Anticommuting sets for a multi-spin Ising model in a transverse field on an infinite decorated chain of three sites per cell

Each site has a spin ½ with Pauli matrices X, Y, Z, and a string is a product of these. H is the sum of h over all shifts of the site numbers by multiples of 3. Enclose the ground-state energy per cell, e₀, for
  (a) h = −3Z₁Z₂Z₅ − 2Z₂Z₄Z₅Z₆ − X₁ − X₂ − 2X₃
  (b) h = −3Z₁Z₂Z₅ − 3Z₂Z₄Z₅Z₆ − X₁ − X₂ − X₃
  (c) h = 2Z₁Z₂Z₅ + 2Z₂Z₄Z₅Z₆ − X₁ − X₂ − X₃
  (d) h = −Z₁Z₂Z₅ − Z₂Z₄Z₅Z₆ − X₁ − X₂ − X₃

Bounds are rounded outwards (lower ones down, upper ones up). Percentages come from the rounded numbers as printed.

(a) Giving each term its own lowest eigenvalue, e₀ ≥ −9. After averaging the state over shifts, a string and its shifts have the same mean. These terms anticommute:
  Z₁Z₂Z₅ with X₁, X₂, X₅
  Z₂Z₄Z₅Z₆ with X₂, X₄, X₅, X₆
A sum Σ aP of mutually anticommuting strings squares to Σ a², so it is at least −√(Σ a²). Splitting the terms into such groups,
  −X₂ − 3Z₁Z₂Z₅ ≥ −√(1 + 9) = −√10
  −2X₆ − 2Z₂Z₄Z₅Z₆ ≥ −√(4 + 4) = −2√2
  −X₁ ≥ −1
and e₀ ≥ −1 − 2√2 − √10 ≥ −6.9908.

Putting a = ⟨P⟩ gives Σ⟨P⟩² ≤ 1 on any such set. These inequalities can be added with weights, even where the sets overlap. The weighted sets
  2 × {Z₁Z₂Z₅, X₁}
  2 × {Z₁Z₂Z₅, X₂}
  3 × {Z₂Z₄Z₅Z₆, X₆}
add up to 4⟨Z₁Z₂Z₅⟩² + 3⟨Z₂Z₄Z₅Z₆⟩² + 2⟨X₁⟩² + 2⟨X₂⟩² + 3⟨X₃⟩² ≤ 7. By Cauchy–Schwarz, with each squared coupling divided by its coefficient in that sum,
  ⟨h⟩² ≤ 7·(9/4 + 4/3 + 1/2 + 1/2 + 4/3) = 497/12,
so e₀ ≥ −6.4356.

For an upper bound, take the state (unnormalized, with Z = 1 on ↑), repeated every three sites:
  7|↑↑↑⟩ + 3|↑↑↓⟩ + |↓↑↑⟩ + |↓↑↓⟩ on sites 1, 2 and 3, with ⟨X₁⟩ = 1/3, ⟨X₂⟩ = 0, ⟨Z₂⟩ = 1, ⟨X₃⟩ = 11/15, ⟨Z₁Z₂⟩ = 14/15, ⟨Z₁Z₂Z₃⟩ = 2/3
A term's mean is the product of its parts' means in the blocks. This gives ⟨h⟩ = −3·(14/15) − 2·(2/3) − 1/3 − 2·(11/15) = −89/15 ≤ −5.9333.

Hence −6.4356 ≤ e₀ ≤ −5.9333, a gap of 8.5% of the trial energy's depth below the spectrum's mean (at 0). A ring of 12 sites gives −6.075 (uncertified).

(b) Term by term, e₀ ≥ −9. Grouping the terms,
  −X₂ − 3Z₁Z₂Z₅ ≥ −√(1 + 9) = −√10
  −X₆ − 3Z₂Z₄Z₅Z₆ ≥ −√(1 + 9) = −√10
  −X₁ ≥ −1
and e₀ ≥ −1 − 2√10 ≥ −7.3246.

The weighted sets
  2 × {Z₁Z₂Z₅, X₁}
  1 × {Z₁Z₂Z₅, X₂}
  1 × {Z₂Z₄Z₅Z₆, X₂}
  2 × {Z₂Z₄Z₅Z₆, X₆}
add up to 3⟨Z₁Z₂Z₅⟩² + 3⟨Z₂Z₄Z₅Z₆⟩² + 2⟨X₁⟩² + 2⟨X₂⟩² + 2⟨X₃⟩² ≤ 6. By Cauchy–Schwarz,
  ⟨h⟩² ≤ 6·(9/3 + 9/3 + 1/2 + 1/2 + 1/2) = 45,
so e₀ ≥ −3√5 ≥ −6.7083.

For an upper bound, start from the uniform mixture with Z₁Z₂Z₅ = Z₂Z₄Z₅Z₆ = 1, repeated every three sites. With c = cos θ and s = sin θ, U = exp(iθG/2) has U†PU = cP + i·sPG if P anticommutes with G. Apply U, with all its repeats, in turn for
  G = Z₂Z₄Z₅Y₆, c₁ = 24/25, s₁ = −7/25
  G = Y₁Z₂Z₅, c₂ = 40/41, s₂ = −9/41
Only products of the fixed strings have nonzero means in the starting state, so ⟨Z₁Z₂Z₅⟩ = c₂ = 40/41, ⟨Z₂Z₄Z₅Z₆⟩ = c₁c₂ = 192/205, ⟨X₁⟩ = −s₂ = 9/41, ⟨X₂⟩ = 0, ⟨X₃⟩ = −s₁ = 7/25. This gives ⟨h⟩ = −3·(40/41) − 3·(192/205) − 9/41 − 7/25 = −6392/1025 ≤ −6.2360.

Hence −6.7083 ≤ e₀ ≤ −6.2360, a gap of 7.6% of the trial energy's depth below the spectrum's mean (at 0). A ring of 12 sites gives −6.305.

(c) Term by term, e₀ ≥ −7. Grouping the terms,
  −X₂ + 2Z₁Z₂Z₅ ≥ −√(1 + 4) = −√5
  −X₆ + 2Z₂Z₄Z₅Z₆ ≥ −√(1 + 4) = −√5
  −X₁ ≥ −1
and e₀ ≥ −1 − 2√5 ≥ −5.4722.

The weighted sets
  2 × {Z₁Z₂Z₅, X₁}
  1 × {Z₁Z₂Z₅, X₂}
  1 × {Z₂Z₄Z₅Z₆, X₂}
  2 × {Z₂Z₄Z₅Z₆, X₆}
add up to 3⟨Z₁Z₂Z₅⟩² + 3⟨Z₂Z₄Z₅Z₆⟩² + 2⟨X₁⟩² + 2⟨X₂⟩² + 2⟨X₃⟩² ≤ 6. By Cauchy–Schwarz,
  ⟨h⟩² ≤ 6·(4/3 + 4/3 + 1/2 + 1/2 + 1/2) = 25,
so e₀ ≥ −5.

For an upper bound, take the state, repeated every three sites:
  |↑↑↑⟩ + |↑↑↓⟩ + 7|↓↑↑⟩ + 2|↓↑↓⟩ on sites 1, 2 and 3, with ⟨X₁⟩ = 18/55, ⟨X₂⟩ = 0, ⟨Z₂⟩ = 1, ⟨X₃⟩ = 6/11, ⟨Z₁Z₂⟩ = −51/55, ⟨Z₁Z₂Z₃⟩ = −9/11
This gives ⟨h⟩ = 2·(−51/55) + 2·(−9/11) − 18/55 − 6/11 = −48/11 ≤ −4.3636.

Hence −5 ≤ e₀ ≤ −4.3636, a gap of 15% of the trial energy's depth below the spectrum's mean (at 0). A ring of 12 sites gives −4.502.

(d) Term by term, e₀ ≥ −5. Grouping the terms,
  −X₂ − Z₁Z₂Z₅ ≥ −√(1 + 1) = −√2
  −X₆ − Z₂Z₄Z₅Z₆ ≥ −√(1 + 1) = −√2
  −X₁ ≥ −1
and e₀ ≥ −1 − 2√2 ≥ −3.8285.

The weighted sets
  2 × {Z₁Z₂Z₅, X₁}
  1 × {Z₁Z₂Z₅, X₂}
  1 × {Z₂Z₄Z₅Z₆, X₂}
  2 × {Z₂Z₄Z₅Z₆, X₆}
add up to 3⟨Z₁Z₂Z₅⟩² + 3⟨Z₂Z₄Z₅Z₆⟩² + 2⟨X₁⟩² + 2⟨X₂⟩² + 2⟨X₃⟩² ≤ 6. By Cauchy–Schwarz,
  ⟨h⟩² ≤ 6·(1/3 + 1/3 + 1/2 + 1/2 + 1/2) = 13,
so e₀ ≥ −√13 ≥ −3.6056.

For an upper bound, start from the state with X₁ = X₂ = X₃ = 1, repeated every three sites. Apply U, with all its repeats, in turn for
  G = Y₁Z₂Z₅, c₁ = 24/25, s₁ = 7/25
  G = Z₂Z₄Z₅Y₆, c₂ = 24/25, s₂ = 7/25
Then ⟨Z₁Z₂Z₅⟩ = s₁ = 7/25, ⟨Z₂Z₄Z₅Z₆⟩ = s₂ = 7/25, ⟨X₁⟩ = c₁c₂ = 576/625, ⟨X₂⟩ = c₁²c₂² = 331776/390625, ⟨X₃⟩ = c₂ = 24/25. This gives ⟨h⟩ = −7/25 − 7/25 − 576/625 − 331776/390625 − 24/25 ≤ −3.2909.

Hence −3.6056 ≤ e₀ ≤ −3.2909, a gap of 9.6% of the trial energy's depth below the spectrum's mean (at 0). A ring of 12 sites gives −3.312.